Bounds on the lowest ²Σu⁺ and ⁴Σu⁺ levels of Li₂H⁴⁺ (line, R = 2 bohr)

Three electrons move in the continuum around fixed nuclei: Li(1), H and Li(2) lie on a line in that order, with spacing R, where R = 2. In atomic units Ĥ = h₁ + h₂ + h₃ + 1/r₁₂ + 1/r₁₃ + 1/r₂₃, with h = −∇²/2 − 3/r_Li(1) − 1/r_H − 3/r_Li(2). Energies omit the nuclear repulsion, 2·3/2 + 9/4 = 5.25. The point group is D∞h, of whose rotations about the z axis only multiples of 45° are used to sort the states. In each of the sectors ²Σu⁺ (transforming like z) and ⁴Σu⁺, the levels are E₀ ≤ E₁ ≤ …, with each multiplet counted once. Enclose E₀.

Bounds are rounded outwards (lower ones and ρ down, upper ones up). Percentage gaps come from the printed numbers.

The simplest bound unites the centres. With the hydrogen-like g_A = −∇²/2 − 7/r_A, h = (3/7)g_Li(1) + (1/7)g_H + (3/7)g_Li(2), so dropping the repulsion and filling each g's shells gives at least −55.125 for doublets (1s² 2s) and −36.75 for quartets (1s 2s 2p). The states of h below −1.11 are counted by the eigenvalues above 1 of its Birman–Schwinger kernel. Expanding that in 1950 Sturmians, with a bound on the rest, shows that eigenvalue number 30 is at most 0.983, so there are only 29: 6×σg + 5×σu + 3×πu + 3×πg + δg + δu + φu. Gaussian orbitals |i⟩ approximate those, and 2×σg + πu + πg + 2×σu more allow for correlation. Bounds on their residuals prove h ≥ Σ eᵢ|i⟩⟨i| − 1.11(1 − P), where P projects on all 37. These are the main ones used below, with their radius about the centre of charge, their mean inverse distance from each kind of centre (which shows where they sit) and their e:

orbital | √⟨r²⟩ | ⟨1/r_Li(1)⟩ | ⟨1/r_H⟩ | e
1σg | 2.06 | 1.62 | 0.51 | −5.759
1σu | 2.06 | 1.62 | 0.51 | −5.757
2σg | 1.22 | 0.55 | 1.30 | −3.297
1πu | 2.13 | 0.50 | 0.56 | −2.444
2σu | 1.8 | 0.65 | 0.70 | −2.383
1πg | 2.4 | 0.54 | 0.46 | −2.258
3σg | 3.0 | 0.49 | 0.41 | −2.108
4σg | 2.9 | 0.43 | 0.66 | −1.770
1δg | 2.8 | 0.35 | 0.42 | −1.622
5σg | 2.7 | 0.52 | 0.50 | −1.392

Without repulsion a configuration has its bare energy, the sum of its e. Bazley's projection restores part of the repulsion: by Cauchy–Schwarz, 1/r₁₂ is at least the operator that is (Q r₁₂ Q)⁻¹ on a set Q of orbital pairs and 0 elsewhere. One use of it is to split Ĥ into pairs, as half the sum of hᵢ + hⱼ + 2/rᵢⱼ. Each term is then above −11.011 (³Σu⁺) as a triplet and −11.011 (¹Σg⁺) as a singlet. That gives (3/4)(−11.011 − 11.011) ≥ −16.517 for doublets, which have on average 3/2 pairs of each kind, and (3/2)(−11.011) ≥ −16.517 for quartets, whose three pairs are all triplets. With the three projected repulsions kept together, a state with an electron outside P is only known to lie above the other two electrons' bound plus that electron's −1.11. That is a ceiling on the bounds, at −11.263 − 1.11 = −12.373 for doublets and −11.263 − 1.11 = −12.373 for quartets. With all pairs in Q, the sectors with the lowest bounds are:

sector | lowest configuration | bare | configurations | E₀ ≥
²Σu⁺ | (1σg)² 1σu | −5.759 − 5.759 − 5.757 = −17.275 | 1158 | −15.216
²Σg⁺ | 1σg (1σu)² | −5.759 − 5.757 − 5.757 = −17.273 | 1159 | −15.209
²Πu | (1σg)² 1πu | −5.759 − 5.759 − 2.444 = −13.962 | 1506 | −12.823
²Πg | 1σg 1σu 1πu | −5.759 − 5.757 − 2.444 = −13.960 | 1506 | −12.808
²Δg | (1σg)² 1δg | −5.759 − 5.759 − 1.622 = −13.140 | 1000 | ceiling
⁴Σu⁺ | 1σg 1σu 2σg | −5.759 − 5.757 − 3.297 = −14.813 | 487 | −13.583
⁴Πg | 1σg 1σu 1πu | −5.759 − 5.757 − 2.444 = −13.960 | 705 | −12.829
⁴Σg⁺ | 1σg 1σu 2σu | −5.759 − 5.757 − 2.383 = −13.899 | 475 | −12.641
⁴Πu | 1σg 1σu 1πg | −5.759 − 5.757 − 2.258 = −13.774 | 699 | −12.603
⁴Δu | 1σg 1σu 1δg | −5.759 − 5.757 − 1.622 = −13.138 | 459 | ceiling

The next bare energies in ²Σu⁺ are 1σg 1σu 2σg at −14.813, (1σg)² 2σu at −13.901 and (1σu)² 2σu at −13.897. The next bare energies in ⁴Σu⁺ are 1σg 1σu 3σg at −13.624, 1σg 1σu 4σg at −13.286 and 1σg 1σu 5σg at −12.908. With Q limited to pairs of the lowest orbitals (23 s in all), the ceiling and the first two levels' bounds are:

orbitals | ²Σu⁺ ceiling | E₀ ≥ | E₁ ≥ | ⁴Σu⁺ ceiling | E₀ ≥ | E₁ ≥
2 | −12.377 | −15.412 | −14.565 | −12.377 | −14.565 | −13.376
3 | −12.376 | −15.405 | −13.664 | −12.376 | −13.683 | −13.375
5 | −12.376 | −15.404 | −13.663 | −12.376 | −13.683 | −13.375
8 | −12.375 | −15.383 | −13.576 | −12.375 | −13.614 | −13.374
11 | −12.374 | −15.358 | −13.571 | −12.374 | −13.608 | −12.657
18 | −12.374 | −15.348 | −13.565 | −12.374 | −13.603 | −12.626
29 | −12.374 | −15.340 | −13.557 | −12.374 | −13.598 | −12.618
33 | −12.374 | −15.309 | −13.550 | −12.374 | −13.592 | −12.611
37 | −12.373 | −15.216 | −13.533 | −12.373 | −13.583 | −12.601

For a normalized ψ of K symmetrized correlated Gaussians, λ = ⟨Ĥ⟩ is an upper bound and r = (Ĥ − λ)ψ is the residual. If λ < ρ ≤ E₁, then (Ĥ − E₀)(Ĥ − ρ) ≥ 0, which gives Temple's E₀ ≥ λ − ‖r‖²/(ρ − λ). Even with half its kinetic energy, h is certified to stay above −12.9. So with T the electrons' kinetic energy and any s > 0, Ĥ + c ≥ (T + s)/2 for c = 38.7 + s/2. Dividing the product by Ĥ + c discounts the residual's short wavelengths, and gives the weighted bound E₀ ≥ λ − μ(ρ + c)/(ρ − λ) for a certified μ ≥ 2⟨r|(T + s)⁻¹|r⟩. Both norms are rounded up far enough to cover the rounding of λ.

²Σu⁺ has ρ = −13.533, s = 10 and c = 43.7:

K | λ | ‖r‖² | μ | Temple's bound | weighted bound | seconds
4 | −14.789 | 52.8 | 0.448 | −56.9 | −25.550 | 0.1
8 | −14.983 | 35.9 | 0.137 | −39.8 | −17.834 | 0.2
16 | −15.037 | 20.7 | 0.0349 | −28.9 | −15.738 | 0.6
32 | −15.051 | 10.5 | 0.00810 | −21.97 | −15.212 | 1.9
64 | −15.0548 | 5.52 | 0.00155 | −18.69 | −15.0856 | 8.4
128 | −15.05538 | 2.37 | 0.000218 | −16.62 | −15.05970 | 34
256 | −15.055466 | 1.09 | 3.06×10⁻⁵ | −15.772 | −15.056073 | 160

In the last row ρ − λ = 1.522466, so the weighted bound subtracts 3.06×10⁻⁵·30.167/1.522466 ≤ 0.000607.

⁴Σu⁺ has ρ = −12.601, s = 10 and c = 43.7:

K | λ | ‖r‖² | μ | Temple's bound | weighted bound | seconds
4 | −13.451 | 29.9 | 0.164 | −48.7 | −19.452 | 0.1
8 | −13.526 | 21.2 | 0.0567 | −36.5 | −15.433 | 0.3
16 | −13.553 | 14.5 | 0.0220 | −28.8 | −14.272 | 0.7
32 | −13.563 | 7.58 | 0.00582 | −21.45 | −13.752 | 1.9
64 | −13.5653 | 2.70 | 0.00104 | −16.37 | −13.5989 | 8.5
128 | −13.56578 | 1.65 | 0.000161 | −15.28 | −13.57097 | 40
256 | −13.56584 | 0.838 | 3.17×10⁻⁵ | −14.435 | −13.56687 | 140

In the last row ρ − λ = 0.96484, so the weighted bound subtracts 3.17×10⁻⁵·31.099/0.96484 ≤ 0.00103.

Here are the lower bounds together. In brackets is each one's gap to the best upper bound, relative to the ionization energy (the ion's ground energy, from a separate trial function, less this level's upper bound: −11.259 + 15.055 = 3.796 for ²Σu⁺) and the mean electron repulsion (1.227 for ⁴Σu⁺).

method | ²Σu⁺ | ⁴Σu⁺
united centres | −55.125 (1056%) | −36.75 (1889%)
bare | −17.275 (58%) | −14.813 (102%)
pairs | −16.517 (39%) | −16.517 (241%)
Bazley, 37 orbitals | −15.216 (4.2%) | −13.583 (1.4%)
Temple | −15.772 (19%) | −14.435 (71%)
weighted | −15.056073 (0.016%) | −13.56687 (0.084%)
E₀ ∈ | [−15.056073, −15.055466] | [−13.56687, −13.56584]

⁴Σu⁺ − ²Σu⁺ is in [1.488596, 1.490233], and the first row whose bound on ⁴Σu⁺ proves that order is "bare". Adding 5.25 for the centres puts ²Σu⁺ above −9.807, at least 1.915 above separated ground-state Li⁺ + Li²⁺ + H⁺ (at most −(3 − 5/16)² − 9/2 ≤ −11.722, by a screened 1s² trial function). Adding 5.25 for the centres puts ⁴Σu⁺ above −8.317, at least 1.183 above separated ground-state Li²⁺ + Li²⁺ + H (−9/2 − 9/2 − 1/2 = −9.5). With only ²Σg⁺ ≥ −15.209 from Bazley's projection, this does not prove ²Σu⁺ to be the lowest doublet. The lowest quartet is ⁴Σu⁺, as the same methods give ⁴Πg ≥ −12.829, ⁴Σg⁺ ≥ −12.641, ⁴Πu ≥ −12.603 and at least −12.373 in every other sector. The last trial functions have these means, which are not bounds (Σ runs over the electrons or their pairs, and equivalent centres are averaged):

state | kinetic energy | r₁₂ | Σ1/rᵢⱼ | Σ1/r_Li(1) | Σ1/r_H
²Σu⁺ | 11.676 | 2.96 | 2.056 | 4.541 | 1.540
⁴Σu⁺ | 10.103 | 2.89 | 1.227 | 3.769 | 2.282